Stacking of close-packed layers, with J₁, J₂, J₃, J₄, K and L

An infinite stack of close-packed layers has each layer in position A, B or C, unlike the one below. Let σᵢ = +1 if the step to layer i is A→B, B→C or C→A, and −1 otherwise. The energy is the sum over i of w = −J₁σᵢ₋₁σᵢ − J₂σᵢ₋₂σᵢ − J₃σᵢ₋₃σᵢ − J₄σᵢ₋₄σᵢ − Kσᵢ₋₅σᵢ₋₃σᵢ₋₂σᵢ − Lσᵢ₋₅σᵢ₋₄σᵢ₋₁σᵢ. Bound the least energy per layer, E₀, over all sequences, for (J₁, J₂, J₃, J₄, K, L) = (5, −2, −6, 2, −6, −3), (−3, 3, 2, −1, −2, −2) and (1, −2, −2, −2, −2, 2).

Call a layer h if its two neighbours have the same position, and c otherwise. Then σ changes sign exactly at the h layers, so the letters fix every term. A sequence is a walk v → v′ on 16 states, the last four symbols, and w(x) is the cost of appending x. For any function u, u(v′) − u(v) telescopes, so E₀ ≥ min [w + u(v′) − u(v)] over all steps. Any cycle's mean cost is an upper bound, and the best u reaches the minimum mean cycle.

For (5, −2, −6, 2, −6, −3), no step is cheaper than appending c to hhch, so E₀ ≥ −5 − 2 − 6 − 2 − 6 − 3 = −24. Howard's policy iteration chooses one step p from each state, at first the cheapest. It keeps the best cycle, reroutes the states that miss it, and solves u(v) = w − (cycle mean) + u(v′) along p. The next round takes the steps of least w + u(v′). The table gives each round's p, after rerouting, and its u.

v | w(c) | w(h) | p₁ | u₁ | p₂ | u₂ | p₃ | u₃
cccc | 10 | −10 | h | −52/5 | h | 0 | h | 0
ccch | −14 | 14 | c | −36/5 | c | 16/7 | c | 16/7
cchc | 2 | −2 | h | 0 | h | 60/7 | h | 60/7
cchh | −6 | 6 | c | −44/5 | c | 24/7 | c | 24/7
chcc | 2 | −2 | h | 18/5 | c | 66/7 | c | 66/7
chch | −6 | 6 | c | −24/5 | c | 20/7 | c | 20/7
chhc | −14 | 14 | c | −48/5 | c | 12/7 | c | 12/7
chhh | 10 | −10 | h | −8 | h | −2 | h | −2
hccc | −8 | 8 | c | −58/5 | c | −2/7 | c | −2/7
hcch | −8 | 8 | c | −6/5 | c | 58/7 | c | 58/7
hchc | −16 | 16 | c | −28/5 | c | 8/7 | c | 8/7
hchh | 0 | 0 | c | −14/5 | c | 66/7 | h | 40/7
hhcc | 8 | −8 | h | −12/5 | h | 8 | h | 8
hhch | −24 | 24 | c | −114/5 | c | −106/7 | c | −106/7
hhhc | −8 | 8 | c | −18/5 | h | 4/7 | h | 4/7
hhhh | −8 | 8 | c | −24/5 | c | 2/7 | c | 2/7

Gaps are relative to the full range of the energy per layer, from the minimum to the maximum mean cycle, 428/21.
Round 1: repeating (hcchc) = 15R gives E₀ ≤ −34/5. The worst step, chcc → hccc, gives E₀ ≥ 2 − 58/5 − 18/5 = −66/5, a gap of 31%.
Round 2: repeating (hchcccc) = 7H gives E₀ ≤ −54/7. The worst step, hchh → chhh, gives E₀ ≥ −2 − 66/7 = −80/7, a gap of 18%.
Round 3: repeating (hchcccc) = 7H gives E₀ ≤ −54/7. Take u = u₃. Then no excess Δ = w + u(v′) − u(v) + 54/7 is negative:

v | u | Δ(c) | Δ(h)
cccc | 0 | 124/7 | 0
ccch | 16/7 | 0 | 160/7
cchc | 60/7 | 74/7 | 0
cchh | 24/7 | 0 | 58/7
chcc | 66/7 | 0 | 32/7
chch | 20/7 | 0 | 116/7
chhc | 12/7 | 0 | 34/7
chhh | −2 | 142/7 | 0
hccc | −2/7 | 0 | 128/7
hcch | 58/7 | 0 | 76/7
hchc | 8/7 | 0 | 178/7
hchh | 40/7 | 26/7 | 0
hhcc | 8 | 52/7 | 0
hhch | −106/7 | 0 | 368/7
hhhc | 4/7 | 50/7 | 0
hhhh | 2/7 | 0 | 110/7

Δ vanishes along chch → hchc → chcc → hccc → cccc → ccch → cchc → chch, which repeats (cccchch), the polytype 7H with layers ABCABCB, so E₀ = (J₂ + J₃ + J₄ + 5K + L − 3J₁)/7 = −54/7. No other cycle ties. A cheapest fault, …(cccchch) cchch (cccchch)…, pays 32/7 on chcc → hcch. Now vary J₃ alone. As E₀ is concave, certificates at the crossings and limits (not shown) prove the whole table.

a ground state | E₀ | range
(cch) = 6H | (10 + 3J₃)/3 | J₃ ≤ −49/3
(cchch) = 15R | (3J₃ − 16)/5 | −49/3 ≤ J₃ ≤ −8
(cccchch) = 7H | (J₃ − 48)/7 | −8 ≤ J₃ ≤ 4/3
(cccchchhch) = 30R | (−32 − J₃)/5 | 4/3 ≤ J₃ ≤ 13
(c) = 3C | 4 − J₃ | J₃ ≥ 13

For (−3, 3, 2, −1, −2, −2), no step is cheaper than appending h to chch, so E₀ ≥ −3 − 3 − 2 − 1 − 2 − 2 = −13.

v | w(c) | w(h) | p₁ | u₁ | p₂ | u₂
cccc | 3 | −3 | h | −12/5 | h | −12/5
ccch | 7 | −7 | h | −18/5 | h | −18/5
cchc | 5 | −5 | h | −52/5 | h | −52/5
cchh | 5 | −5 | h | −4/5 | h | −4/5
chcc | −3 | 3 | c | −2 | c | −2
chch | 13 | −13 | h | −48/5 | h | −48/5
chhc | 3 | −3 | h | −2/5 | h | −2/5
chhh | 7 | −7 | h | 0 | h | 0
hccc | −5 | 5 | c | −16/5 | c | −16/5
hcch | 7 | −7 | h | −18/5 | h | −18/5
hchc | −3 | 3 | c | −4/5 | h | −12/5
hchh | 5 | −5 | h | −4/5 | h | −4/5
hhcc | −3 | 3 | c | −2 | c | −2
hhch | 5 | −5 | h | −8/5 | h | −8/5
hhhc | 3 | −3 | h | −2/5 | h | −2/5
hhhh | −1 | 1 | c | 14/5 | c | 14/5

Gaps are relative to the full range, 61/5.
Round 1: repeating (hchhh) = 15R gives E₀ ≤ −21/5. The worst step, hchc → chch, gives E₀ ≥ 3 − 48/5 + 4/5 = −29/5, a gap of 13%.
Round 2: repeating (hchhh) = 15R gives E₀ ≤ −21/5. Take u = u₂. Then no excess Δ = w + u(v′) − u(v) + 21/5 is negative:

v | u | Δ(c) | Δ(h)
cccc | −12/5 | 36/5 | 0
ccch | −18/5 | 22/5 | 0
cchc | −52/5 | 88/5 | 0
cchh | −4/5 | 48/5 | 0
chcc | −2 | 0 | 28/5
chch | −48/5 | 122/5 | 0
chhc | −2/5 | 28/5 | 0
chhh | 0 | 54/5 | 0
hccc | −16/5 | 0 | 44/5
hcch | −18/5 | 22/5 | 0
hchc | −12/5 | 8/5 | 0
hchh | −4/5 | 48/5 | 0
hhcc | −2 | 0 | 28/5
hhch | −8/5 | 42/5 | 0
hhhc | −2/5 | 28/5 | 0
hhhh | 14/5 | 0 | 26/5

Δ vanishes along hhhh → hhhc → hhch → hchh → chhh → hhhh, which repeats (chhhh), the polytype 15R with layers ABCBCBCACACABAB, so E₀ = (3J₁ − J₂ − J₃ + 3J₄ + 3K − L)/5 = −21/5. No other cycle ties. A cheapest fault, …(chhhh) h (chhhh)…, pays 26/5 on hhhh → hhhh. Now vary J₂ alone.

a ground state | E₀ | range
(ch) = 4H | 5 + J₂ | J₂ ≤ −37/2
(chchh) = 10H | (3J₂ − 12)/5 | −37/2 ≤ J₂ ≤ −9/4
(chchhhh) = 14H | (J₂ − 24)/7 | −9/4 ≤ J₂ ≤ −1/2
(chhhh) = 15R | (−18 − J₂)/5 | −1/2 ≤ J₂ ≤ 16/3
(cccchhhh) = 24R | (−4 − J₂)/2 | 16/3 ≤ J₂ ≤ 12
(h) = 2H | 4 − J₂ | J₂ ≥ 12

For (1, −2, −2, −2, −2, 2), no step is cheaper than appending c to ccch, so E₀ ≥ −1 − 2 − 2 − 2 − 2 − 2 = −11.

v | w(c) | w(h) | p₁ | u₁
cccc | 5 | −5 | h | 1/2
ccch | −11 | 11 | c | 0
cchc | −3 | 3 | c | 11/2
cchh | −3 | 3 | c | 27/2
chcc | −3 | 3 | c | 3
chch | −3 | 3 | c | 8
chhc | −3 | 3 | c | 11
chhh | −3 | 3 | c | 11
hccc | 5 | −5 | h | 1/2
hcch | −3 | 3 | c | 8
hchc | −3 | 3 | c | 11/2
hchh | 5 | −5 | h | 23/2
hhcc | 5 | −5 | h | 17/2
hhch | −3 | 3 | c | 8
hhhc | 5 | −5 | h | 17/2
hhhh | −3 | 3 | c | 11

Round 1: repeating (ccch) = 8H gives E₀ ≤ −11/2. Take u = u₁. Then no excess Δ = w + u(v′) − u(v) + 11/2 is negative:

v | u | Δ(c) | Δ(h)
cccc | 1/2 | 21/2 | 0
ccch | 0 | 0 | 30
cchc | 11/2 | 0 | 11
cchh | 27/2 | 0 | 6
chcc | 3 | 0 | 27/2
chch | 8 | 0 | 12
chhc | 11 | 0 | 11/2
chhh | 11 | 0 | 17/2
hccc | 1/2 | 21/2 | 0
hcch | 8 | 0 | 14
hchc | 11/2 | 0 | 11
hchh | 23/2 | 10 | 0
hhcc | 17/2 | 5/2 | 0
hhch | 8 | 0 | 12
hhhc | 17/2 | 21/2 | 0
hhhh | 11 | 0 | 17/2

Δ vanishes along ccch → cchc → chcc → hccc → ccch, which repeats (ccch), the polytype 8H with layers ABCABACB, so E₀ = (J₃ + 2J₄ − J₁ − 2L)/2 = −11/2. No other cycle ties. A cheapest fault, …(ccch) cccch (ccch)…, pays 21/2 on hccc → cccc. Now vary L alone.

a ground state | E₀ | range
(cchchhch) = 8H | L − 1 | L ≤ −3
(cchchhhhch) = 10H | (3L − 11)/5 | −3 ≤ L ≤ −7/4
(cccchchhhhch) = 36R | (L − 8)/3 | −7/4 ≤ L ≤ −5/8
(ccch) = 8H | (−7 − 2L)/2 | L ≥ −5/8